Density-matrix bounds for cyanodiacetylene (C₅HN) as C2–C1–H bends, (6e, 6o)

The model geometry is linear, with these bond lengths in Å: C1–C2 1.21; C2–C3 1.35; C3–C4 1.22; C4–C5 1.36; C5–N 1.15; C1–H 1.05. From there the angle C2–C1–H is set to θ = 90°, 105°, 120°, 135°, 150°, 165° and 180°, the two arms turning rigidly. At each point H is the Coulomb Hamiltonian of 6 electrons in the 6 natural orbitals of a ¹A′ CASSCF/6-31G solution, with 16 inner orbitals (16 a′) kept full. This finite model is defined by its integrals in double precision, and its lower bounds say nothing about the continuum.

Orbitals at 165° (Cs labels; main atomic weights):
1 (a″): π(C–C); C3 2p 28%, C4 2p 24%, C2 2p 19%
2 (a″): π(C1–C2, C5–N); C5 2p 28%, N 2p 25%, C2 2p 23%
3 (a″): mixed π; C4 2p 23%, N 2p 21%, C3 2p 20%
4 (a″): mixed π; C3 2p 22%, C1 2p 21%, C4 2p 21%
5 (a″): π*(C1–C2, C5–N); C5 2p 28%, C2 2p 24%, N 2p 22%
6 (a″): π*(C–C); C3 2p 27%, C4 2p 25%, C2 2p 19%

E(θ) is H's lowest singlet eigenvalue, in millihartree (mEh) from −244.127 hartree. The correlation energy will mean its depth below the restricted Hartree–Fock solution of H that is reached from Φ, the closed-shell determinant of these orbitals with most weight in that state. How do the lower bounds hold up along this path, and do MP2 or coupled cluster fall below them?

Energy bounds are rounded outwards (lower ones down, upper ones up), and MP2, CCSD and CCSD(T) energies towards E. The bounds' gaps, and the percentages that follow, come from the printed numbers.

⟨H⟩ is linear in the one- and two-electron density matrices (the moments), so its minimum under conditions that every state obeys is a lower bound, here certified in interval arithmetic. The minimizing moments are called the optimum. With annihilators a, occupations n = a†a and their total N, ⟨B†B⟩ ≥ 0 for any linear combination B of monomials aa (D), a†a† (Q) or a†a (G). For aaa (T1) or a†aa (T2), the three-electron terms cancel in ⟨B†B + BB†⟩ ≥ 0. The moments are spin-invariant, and obey the sum rules ⟨X(N − 6)⟩ = ⟨XS_z⟩ = 0 for X = 1 or a†a.

Full CI gives the trial state Ψ (¹A′), which is numerically exact, so the gaps below are the lower bounds' own slack.
θ | natural occupations | weight of Φ | correlation energy | E ≤
90° | 1.96 1.94 1.91 0.10 0.06 0.04 | 0.90 | 80.0 | 9.773
105° | 1.96 1.94 1.90 0.10 0.06 0.04 | 0.90 | 81.6 | −17.153
120° | 1.95 1.94 1.90 0.11 0.06 0.04 | 0.90 | 82.8 | −41.964
135° | 1.95 1.94 1.90 0.11 0.06 0.04 | 0.90 | 83.7 | −61.794
150° | 1.95 1.94 1.90 0.11 0.06 0.04 | 0.90 | 84.1 | −76.007
165° | 1.95 1.94 1.90 0.11 0.06 0.04 | 0.90 | 84.3 | −84.724
180° | 1.95 1.94 1.90 0.11 0.06 0.04 | 0.90 | 84.3 | −87.847

Lower bounds, with each gap as a share of the correlation energy:
θ | DQ | DQG | DQG+T1 | DQG+T1+T2
90° | −291 (376%) | 5.40 (5.5%) | 9.191 (0.73%) | 9.730 (0.054%)
105° | −326 (378%) | −21.43 (5.2%) | −17.737 (0.72%) | −17.197 (0.054%)
120° | −357 (380%) | −46.13 (5.0%) | −42.547 (0.70%) | −42.010 (0.056%)
135° | −379 (379%) | −65.86 (4.9%) | −62.374 (0.69%) | −61.840 (0.055%)
150° | −395 (379%) | −80.00 (4.7%) | −76.585 (0.69%) | −76.053 (0.055%)
165° | −404 (379%) | −88.68 (4.7%) | −85.300 (0.68%) | −84.770 (0.055%)
180° | −407 (379%) | −91.79 (4.7%) | −88.422 (0.68%) | −87.893 (0.055%)
mean seconds | 0.04 | 0.08 | 0.2 | 1.0

Next is the DQG optimum, uncertified. An eigenvalue is the least value of a condition's mean square over B with coefficients of norm 1 (– if above −10⁻⁵).
θ | DQG gap | largest difference from Ψ's occupations | T1 eigenvalue | T2 eigenvalue | gap closed by T1
90° | 4.373 | 0.0055 | −0.0066 | −0.010 | 87%
105° | 4.277 | 0.0057 | −0.0066 | −0.011 | 86%
120° | 4.166 | 0.0059 | −0.0067 | −0.011 | 86%
135° | 4.066 | 0.0060 | −0.0067 | −0.011 | 86%
150° | 3.993 | 0.0061 | −0.0068 | −0.011 | 86%
165° | 3.956 | 0.0061 | −0.0069 | −0.011 | 85%
180° | 3.943 | 0.0062 | −0.0069 | −0.011 | 85%

At 90°, where the DQG gap is largest in mEh, Ψ has the leading weights |222000⟩ 0.905, |220200⟩ 0.021, |211110⟩ 0.019 (digits are occupations of that point's natural orbitals, in order). The DQG optimum violates T1, for example on orbitals 1 [π(C–C)], 3 [mixed π] and 6 [π*(C–C)]. Take B₁ = a₆↑a₃↑a₁↓ and B₂ = a₆↓a₃↑a₁↑ (braces are anticommutators).
rounded mean of | Ψ | DQG
{B₁†, B₁} = n₁↓n₃↑n₆↑ + (1−n₁↓)(1−n₃↑)(1−n₆↑) = 1 − n₁↓ − n₃↑ − n₆↑ + n₁↓n₃↑ + n₁↓n₆↑ + n₃↑n₆↑ | 0.0091 | 0.0036
{B₂†, B₂} = n₁↑n₃↑n₆↓ + (1−n₁↑)(1−n₃↑)(1−n₆↓) | 0.0053 | 0.0021
{B₁†, B₂} = [n₃↑ + (1−n₃↑)]a†₁↓a†₆↑a₆↓a₁↑ = a†₁↓a†₆↑a₆↓a₁↑ | 0.0025 | 0.0040
In the last column the cross term's size exceeds the Cauchy–Schwarz limit √(0.0036×0.0021) = 0.0027. For B = B₁ − B₂, ⟨B†B + BB†⟩ = 0.0036 + 0.0021 − 2×0.0040 = −0.0023, against 0.0094 in Ψ. Alone, this 2×2 block gains next to nothing.

That optimum also violates T2, for example on orbitals 4 [π*(C3–C4, C5–N)], 5 [π*(C–C, C–N)] and 6 [π*(C–C)]. Take B₁ = a†₅↓a₆↑a₄↑ and B₂ = a†₆↓a₅↑a₄↑.
rounded mean of | Ψ | DQG
{B₁†, B₁} = n₄↑(1−n₅↓)n₆↑ + (1−n₄↑)n₅↓(1−n₆↑) = n₅↓ − n₄↑n₅↓ + n₄↑n₆↑ − n₅↓n₆↑ | 0.0120 | 0.0080
{B₂†, B₂} = n₄↑n₅↑(1−n₆↓) + (1−n₄↑)(1−n₅↑)n₆↓ | 0.0068 | 0.0041
{B₁†, B₂} = −[n₄↑ + (1−n₄↑)]a†₆↑a†₆↓a₅↓a₅↑ = −a†₆↑a†₆↓a₅↓a₅↑ | −0.0054 | −0.0070
In the last column the cross term's size exceeds the Cauchy–Schwarz limit √(0.0080×0.0041) = 0.0057. For B = B₁ + B₂, ⟨B†B + BB†⟩ = 0.0080 + 0.0041 − 2×0.0070 = −0.0019, against 0.0080 in Ψ. Alone, this 2×2 block gains next to nothing.

At 165°, Ψ has the leading weights |222000⟩ 0.897, |220200⟩ 0.021, |211110⟩ 0.020. The DQG optimum violates T1, for example on orbitals 1 [π(C–C)], 2 [π(C1–C2, C5–N)], 3, 4 [mixed π], 5 [π*(C1–C2, C5–N)] and 6 [π*(C–C)]. Take B₁ = a₄↑a₃↑a₂↑, B₂ = a₅↑a₃↑a₁↑ and B₃ = a₆↑a₃↑a₂↑.
rounded mean of | Ψ | DQG
{B₁†, B₁} = n₂↑n₃↑n₄↑ + (1−n₂↑)(1−n₃↑)(1−n₄↑) = 1 − n₂↑ − n₃↑ − n₄↑ + n₂↑n₃↑ + n₂↑n₄↑ + n₃↑n₄↑ | 0.0115 | 0.0112
{B₂†, B₂} = n₁↑n₃↑n₅↑ + (1−n₁↑)(1−n₃↑)(1−n₅↑) | 0.0133 | 0.0103
{B₃†, B₃} = n₂↑n₃↑n₆↑ + (1−n₂↑)(1−n₃↑)(1−n₆↑) | 0.0071 | 0.0029
{B₁†, B₂} = [n₃↑ + (1−n₃↑)]a†₂↑a†₄↑a₅↑a₁↑ = a†₂↑a†₄↑a₅↑a₁↑ | −0.0069 | −0.0075
{B₁†, B₃} = [n₂↑n₃↑ − (1−n₂↑)(1−n₃↑)]a†₄↑a₆↑ = −(1 − n₂↑ − n₃↑)a†₄↑a₆↑ | 0.0025 | 0.0017
{B₂†, B₃} = [n₃↑ + (1−n₃↑)]a†₁↑a†₅↑a₆↑a₂↑ = a†₁↑a†₅↑a₆↑a₂↑ | 0.0056 | 0.0058
For B = B₁ + B₂ − B₃, the last column gives ⟨B†B + BB†⟩ = 0.0112 + 0.0103 + 0.0029 − 2×0.0075 − 2×0.0017 − 2×0.0058 = −0.0056, against 0.0019 in Ψ. Alone, this 3×3 block gives E ≥ −88.62, closing 1.5% of the gap.

That optimum also violates T2, for example on orbitals 4 [mixed π], 5 [π*(C1–C2, C5–N)] and 6 [π*(C–C)]. Take B₁ = a†₄↓a₆↑a₅↑ and B₂ = a†₆↓a₅↑a₄↑.
rounded mean of | Ψ | DQG
{B₁†, B₁} = (1−n₄↓)n₅↑n₆↑ + n₄↓(1−n₅↑)(1−n₆↑) = n₄↓ − n₄↓n₅↑ − n₄↓n₆↑ + n₅↑n₆↑ | 0.0319 | 0.0381
{B₂†, B₂} = n₄↑n₅↑(1−n₆↓) + (1−n₄↑)(1−n₅↑)n₆↓ | 0.0068 | 0.0029
{B₁†, B₂} = [n₅↑ + (1−n₅↑)]a†₆↑a†₆↓a₄↓a₄↑ = a†₆↑a†₆↓a₄↓a₄↑ | 0.0108 | 0.0134
In the last column the cross term's size exceeds the Cauchy–Schwarz limit √(0.0381×0.0029) = 0.0105. For B = B₁ − 3B₂, ⟨B†B + BB†⟩ = 0.0381 + 9×0.0029 − 6×0.0134 = −0.0162, against 0.0283 in Ψ. Alone, this 2×2 block gains next to nothing.

At 180°, Ψ has the leading weights |222000⟩ 0.897, |220200⟩ 0.021, |211110⟩ 0.020. The DQG optimum violates T1, for example on orbitals 1 [π(C–C)], 2 [π(C1–C2, C5–N)], 3, 4 [mixed π], 5 [π*(C1–C2, C5–N)] and 6 [π*(C–C)]. Take B₁ = a₄↑a₃↑a₂↑, B₂ = a₅↑a₃↑a₁↑ and B₃ = a₆↑a₃↑a₂↑.
rounded mean of | Ψ | DQG
{B₁†, B₁} = n₂↑n₃↑n₄↑ + (1−n₂↑)(1−n₃↑)(1−n₄↑) = 1 − n₂↑ − n₃↑ − n₄↑ + n₂↑n₃↑ + n₂↑n₄↑ + n₃↑n₄↑ | 0.0115 | 0.0112
{B₂†, B₂} = n₁↑n₃↑n₅↑ + (1−n₁↑)(1−n₃↑)(1−n₅↑) | 0.0134 | 0.0103
{B₃†, B₃} = n₂↑n₃↑n₆↑ + (1−n₂↑)(1−n₃↑)(1−n₆↑) | 0.0071 | 0.0029
{B₁†, B₂} = [n₃↑ + (1−n₃↑)]a†₂↑a†₄↑a₅↑a₁↑ = a†₂↑a†₄↑a₅↑a₁↑ | −0.0069 | −0.0075
{B₁†, B₃} = [n₂↑n₃↑ − (1−n₂↑)(1−n₃↑)]a†₄↑a₆↑ = −(1 − n₂↑ − n₃↑)a†₄↑a₆↑ | 0.0026 | 0.0017
{B₂†, B₃} = [n₃↑ + (1−n₃↑)]a†₁↑a†₅↑a₆↑a₂↑ = a†₁↑a†₅↑a₆↑a₂↑ | 0.0056 | 0.0058
For B = B₁ + B₂ − B₃, the last column gives ⟨B†B + BB†⟩ = 0.0112 + 0.0103 + 0.0029 − 2×0.0075 − 2×0.0017 − 2×0.0058 = −0.0056, against 0.0018 in Ψ. Alone, this 3×3 block, the better of two tried, gives E ≥ −91.73, closing 1.5% of the gap.

MP2, CCSD (iterated from the CISD amplitudes) and CCSD(T) are floating-point values for the same H, on the restricted Hartree–Fock solution that Φ relaxes to.
θ | HOMO–LUMO gap (hartree) | MP2 | CCSD | CCSD(T)
90° | 0.49 | 43.6 | 10.18 | 9.893
105° | 0.49 | 17.6 | −16.76 | −17.039
120° | 0.49 | −6.5 | −41.58 | −41.857
135° | 0.48 | −25.8 | −61.42 | −61.691
150° | 0.48 | −39.8 | −75.64 | −75.908
165° | 0.48 | −48.4 | −84.36 | −84.627
180° | 0.48 | −51.5 | −87.48 | −87.750
All the values shown lie above the upper bounds, and so above E.

One point's lower bound and another's upper bound enclose E(90°) − E(180°), which the trial energies put at 97.62.
conditions | at least | at most | width over that
DQG | 5.40 − (−87.847) = 93.247 | 9.773 − (−91.79) = 101.563 | 8.5%
DQG+T1 | 9.191 − (−87.847) = 97.038 | 9.773 − (−88.422) = 98.195 | 1.2%
DQG+T1+T2 | 9.730 − (−87.847) = 97.577 | 9.773 − (−87.893) = 97.666 | 0.091%
DQG+T1 proves that 180° is the lowest of these points in this orbital space, whereas DQG cannot rule out 165°.